A Delsarte–Yudin test of a Reed–Solomon code of length 3 and dimension 2 over GF(5) with all antipodes as a ground state of 1/r on S¹¹

N = 50 classical particles lie on the unit sphere in ℝ¹², and r is the chord between two. The energy E sums 1/r over all 1225 pairs, and E₀ is its minimum. The candidate is the values of all polynomials of degree below 2 over GF(5) at 3 fixed points, with each symbol replaced by a vertex of a regular simplex in ℝ⁴ centred at 0 and the whole vector normalized, together with their negatives.

Bounds are rounded outwards (lower ones down, upper ones up) after allowing for numerical error, which can move even a round value. Unlike other decimals, differences from a bound (also as percentages) use its printed value.

Words that differ in w places have the inner product 1 − (5/12)w. Any 2 symbols determine a word, so inclusion–exclusion counts its partners as 12 at w = 2, 12 at w = 3. The negatives repeat each count with the opposite sign.

With t = x·y = 1 − r²/2, a pair has f(t) = 1/(2 − 2t)^(1/2). The zonal polynomials of S¹¹ are P₁ = t, P₂ = (12t² − 1)/11, P₃ = (14t³ − 3t)/11, P₄ = (224t⁴ − 84t² + 3)/143, … Decimals are calculated from unrounded values, and then rounded.
t | partners n | f | P₂ | P₃ | P₄
−1 | 1 | 0.5 | 1 | −1 | 1
−1/4 | 12 | 0.63245553 | −1/44 | 17/352 | −1/104
−1/6 | 12 | 0.65465367 | −2/33 | 47/1188 | 68/11583
1/6 | 12 | 0.77459667 | −2/33 | −47/1188 | 68/11583
1/4 | 12 | 0.81649658 | −1/44 | −17/352 | −1/104
So E/N = ½ Σ n f = 17.519215. The candidate's structure factors S_k = 1 + Σ n P_k are S₁ = 0, S₂ = 0, S₃ = 0, S₄ = 7375/3861, so it's a 3-design. Any configuration's S_k are sums of squares, and for h = Σ c_k P_k,
2E/N = 50c₀ − h(1) + Σ n (f − h) + Σ_(k≥1) c_k S_k.
A bound needs h ≤ f and c₁, c₂, … ≥ 0.

In an ideal 3-design, the 49 partners would have Σt = −1, Σt² = 19/6, Σt³ = −1. Gauss quadrature puts them at the roots of 222t² + 66t − 13, that is at −0.4326, 0.1353, with weights 13.44, 35.56. Let h touch f nearby. The divided differences of f at −3/7, −3/7, 1/7, 1/7 are
order 0: 0.59160798, 0.59160798, 0.76376262, 0.76376262
order 1: 0.20706279, 0.30127062, 0.44552819
order 2: 0.16486369, 0.25245076
order 3: 0.15327737
Newton's products expand as
t + 3/7 = 3/7 + P₁
(t + 3/7)² = 157/588 + (6/7) P₁ + (11/12) P₂
(t + 3/7)²(t − 1/7) = 137/4116 + (27/98) P₁ + (55/84) P₂ + (11/14) P₃
So h = 0.7294707 + 0.39060401 P₁ + 0.25148523 P₂ + 0.12043222 P₃. The slack f − h = (t + 3/7)²(t − 1/7)² f⁽⁴⁾(ξ)/24 is nonnegative, like every derivative of f. Hence E₀/N ≥ (50c₀ − h(1))/2 ≈ (50 × 0.7294707 − 1.4919922)/2, and
17.4907 ≤ E₀/N ≤ 17.5193.

These bounds differ by 0.0286, which is 6.1% of the 0.466 saved over random positions. Of the slack, 52.9% comes from t = −1, 11.3% from t = −1/4, 16.0% from t = −1/6, 0.7% from t = 1/6 and 19.1% from t = 1/4. The candidate is not a ground state: numerical descent reaches a verified E/N ≤ 17.4943, which is below the candidate's E/N by 0.0249, or 87% of the gap. So 17.4907 ≤ E₀/N ≤ 17.4943.

Lower degrees give 17.14 (degree 1, contacts at −0.02) and 17.38 (degree 2, contacts at −1, 0.045).